The transverse-field Ising model on a tube of 3 stacked squares, at Γ = 1

With Pauli matrices on 12 sites, H = C − Γ Σ Xᵢ and C = Σ J ZᵢZⱼ over 20 bonds:
J = 2 on 5–8, 6–7
J = 1 on 1–4, 1–5, 2–3, 2–6, 3–7, 4–8, 5–6, 5–9, 6–10, 7–8, 7–11, 8–12, 9–12, 10–11
J = −1 on 1–2, 3–4, 9–10, 11–12
Bound the lowest energy E₀.

Bounds are rounded outwards (lower ones down, upper ones up), and the values g(b) are rounded down before they are summed. Errors come from the printed bounds.

C is least, −18, in 2 configurations, such as {1,2,7,8,9,10} down, which frustrates 5–6, 7–8. So −18 − 12×1 = −30 ≤ E₀ ≤ −18. Give each site half of its bonds' energy, of size at most ½Σ|J|. Xᵢ anticommutes with that, so E₀ ≥ −8×√(1² + 1.5²) − 4×√(1² + 2.5²) ≥ −25.193. That ignores frustration. Sharing out only 0.8C, and bounding the rest by C's minimum, E₀ ≥ −0.2×18 − 8×√(1² + 1.2²) − 4×√(1² + 2²) ≥ −25.041.

No off-diagonal element is positive, so E₀ ≥ min Hψ/ψ over configurations, for any ψ > 0 (Barta). Take ψ = r^(C/2) with r = 0.696. If flipping site i raises C by 2bᵢ, then Hψ/ψ = Σ g(bᵢ) with g(b) = −b/2 − 0.696ᵇ, which is at least −2.664 at b = 5, −1.838 at 3, −1.196 at 1, −0.937 at −1, −1.467 at −3, −3.623 at −5. The worst configuration at each value of C:
C | configurations | down spins of the worst | Hψ/ψ
−18 | 2 | {1,2,7,8,9,10} | 12g(3) ≥ −22.056
−14 | 18 | {1,3,6,8,9,11} | 4g(5) + 8g(1) ≥ −20.224
−12 | 72 | {1,2,7,9,10} | g(5) + 7g(3) + 2g(1) + g(−1) + g(−3) ≥ −20.326
−10 | 92 | {1,6,8,9} | 3g(5) + 2g(3) + 3g(1) + 4g(−1) ≥ −19.004
−8 | 152 | {2,4,7,9,10} | g(5) + 4g(3) + 4g(1) + 2g(−1) + g(−3) ≥ −18.141
−6 | 300 | {1,2,8,9} | g(5) + 5g(3) + 2g(1) + g(−1) + 3g(−3) ≥ −19.584
−4 | 408 | {1,3,6,9,11} | g(5) + g(3) + 7g(1) + 2g(−1) + g(−5) ≥ −18.371
−2 | 612 | {1,2,9,10} | 4g(3) + 4g(1) + 2g(−1) + 2g(−5) ≥ −21.256
0 | 784 | {1,8,9} | g(5) + 3g(3) + 2g(1) + 2g(−1) + 3g(−3) + g(−5) ≥ −20.468
2 | 612 | {4,5} | g(5) + g(3) + 3g(1) + 4g(−1) + 2g(−3) + g(−5) ≥ −18.395
4 | 408 | {1,2,9} | 2g(3) + 4g(1) + 2g(−1) + 2g(−3) + 2g(−5) ≥ −20.514
6 | 300 | {1,2} | 2g(3) + 2g(1) + 4g(−1) + 2g(−3) + 2g(−5) ≥ −19.996
8 | 152 | {1,3,9} | 4g(1) + 4g(−1) + 2g(−3) + 2g(−5) ≥ −18.712
10 | 92 | {1,9} | 4g(1) + 3g(−1) + 2g(−3) + 3g(−5) ≥ −21.398
12 | 72 | {1} | 2g(1) + 5g(−1) + 2g(−3) + 3g(−5) ≥ −20.88
14 | 18 | {} | 8g(−1) + 4g(−5) ≥ −21.988
18 | 2 | {2,3,6,7,10,11} | 12g(−3) ≥ −17.604
So Barta's bound is E₀ ≥ −22.056.

The eigenvector certifies −20.06361 ≤ E₀ ≤ −20.06360. It has mean X ≈ 0.36, and weight ≈ 0.68 on the 2 minima of C. Optimized Barta and Rayleigh bounds, with sizes counted after symmetry, and errors from that upper end relative to the 2.0636 that it gains below −18:
  log ψ ∝ C (1 parameter): −22.041 (95.8%) and −19.153 (44%)
  a weight per bond (5 parameters): −21.634 (76%) and −19.675 (19%)
  + ZᵢZⱼ at distance 2 (10 parameters, 0.1 s): −20.329 (13%) and −19.964 (4.8%)
  + all ZᵢZⱼ (14 parameters): −20.259 (9.5%) and −20.003 (2.9%)
  + any function of each bᵢ (18 parameters, 0.2 s): −20.169 (5.1%) and −20.042 (1.0%)
Minimizing ⟨H⟩ subject only to ⟨O†O⟩ ≥ 0 needs no enumeration. It gives −20.898 (40%; 44 moments) with O spanned by 1 and single Paulis, −20.780 (35%; 95 moments) with bond ZZ too and −20.099 (1.7%; 605 moments, 0.8 s) with all bond strings.

The two simple lower bounds at other fields, each retuned, with wC shared out among the sites and the rest bounded by C's minimum:
Γ | w | anticommutation ≥ | r | Barta ≥ | E₀ ≤
0.25 | 0.2 | −19.77 | 0.512 | −18.41 | −18.12
3 | 1 | −42.46 | 0.8544 | −40.46 | −38.32
10 | 1 | −122.13 | 0.9515 | −121.38 | −120.65